Hydrogen in a spherical cavity with a screening cloud and a Neumann wall: local-energy bounds

In atomic units, H = −½∇² − 1/r + 1.5 − ½r² acts in the 3D continuum region r < 1, with ∂ψ/∂r = 0 at r = 1. The terms after the first two are the potential of a uniform cloud of charge −1 that fills the ball. Bound E, the second level with ℓ = 0, from both sides. Levels are counted within that sector.

Bounds are rounded outwards (lower ones down, upper ones up). Gaps come from the printed numbers.

Put r = x and write the radial function as f(x). On 0 < x < 1,
  Hf = [−x f″ − 2f′ − (2 − 3x + x³)f]/(2x).
The boundary condition is f′(1) = 0. Any such f with one simple node and a bounded local energy e = Hf/f is the second eigenfunction of H − e, with eigenvalue 0, so E lies between the extremes of e. The node is put at x = 2/3. For e to stay finite, f needs f′(0) = −f(0) (the cusp) and f″(2/3) = −3f′(2/3).

The simplest choice is f = 112 − 112x − 304x² + 420x³ − 135x⁴ = (2 − 3x)(56 + 28x − 110x² + 45x³). Then e = (1192 − 596x − 476x² + 107x³ + 110x⁴ − 45x⁵)/(112 + 56x − 220x² + 90x³), which is least at x = 1 and greatest at x = 0, so 146/19 ≤ E ≤ 149/14.

Degree 6 allows:
  f = (2 − 3x)(20 + 10x − 29x² − 10x³ + 23x⁴ − 7x⁵) = 40 − 40x − 88x² + 67x³ + 76x⁴ − 83x⁵ + 21x⁶,
  f′ = −40 − 176x + 201x² + 304x³ − 415x⁴ + 126x⁵,
  f″ = −176 + 402x + 912x² − 1660x³ + 630x⁴,
  2x·Hf = 728x − 748x² − 1958x³ + 2579x⁴ − 400x⁵ − 358x⁶ − 13x⁷ + 83x⁸ − 21x⁹,
  e = (364 + 172x − 721x² + 208x³ + 112x⁴ − 11x⁵ − 23x⁶ + 7x⁷)/(40 + 20x − 58x² − 20x³ + 46x⁴ − 14x⁵).
Expand both polynomials in x^j(1 − x)^(7 − j):
j | numerator | denominator | ratio
0 | 364 | 40 | 9.10
1 | 2720 | 300 | 9.07
2 | 7955 | 902 | 8.82
3 | 11923 | 1390 | 8.58
4 | 9914 | 1186 | 8.36
5 | 4587 | 564 | 8.13
6 | 1098 | 140 | 7.84
7 | 108 | 14 | 7.71
The denominators are positive, so f has no other zero and e is a weighted mean of the ratios. Rows 7 and 0 prove 7.71 ≤ E ≤ 9.10.

The next level in the sector is Δ ≈ 19.3 higher. Polynomials that share a numerical solution's node, near x = 0.6769, are fitted to flatten e about its energy. Checked exactly, they give:
degree | lower | upper | gap/Δ | seconds
6 | 8.462 | 8.514 | 0.0027 | 0.01
8 | 8.48941 | 8.49013 | 3.7e-5 | 0.02
10 | 8.4897784 | 8.4897832 | 2.5e-7 | 0.03

At E ≈ 8.490 the eigenfunction's series begins 1 − x − 2.00x² + 1.50x³ + 1.20x⁴ − 0.744x⁵, and f/40 begins 1 − x − 2.2x² + 1.68x³ + 1.9x⁴ − 2.08x⁵. The printed f of degree 6 has ⟨r⟩ ≈ 0.5065, against 0.4970 for the eigenfunction (both uncertified). Its bounds are 0.072 Δ apart, while its mean energy is only 4.0e-4 Δ below E (from unrounded values). With the node held at 2/3, the fit of degree 10 gives only 7.6 ≤ E ≤ 8.9, a gap of 0.067 Δ.

Local-energy bounds on the lowest level at four values of ℓ:
ℓ | lower | upper
0 | −0.344 | −0.343
1 | 2.014 | 2.015
2 | 5.487 | 5.488
3 | 10.118 | 10.119
So E lies above the lowest levels of ℓ = 0, 1 and 2, and below every level of ℓ = 3.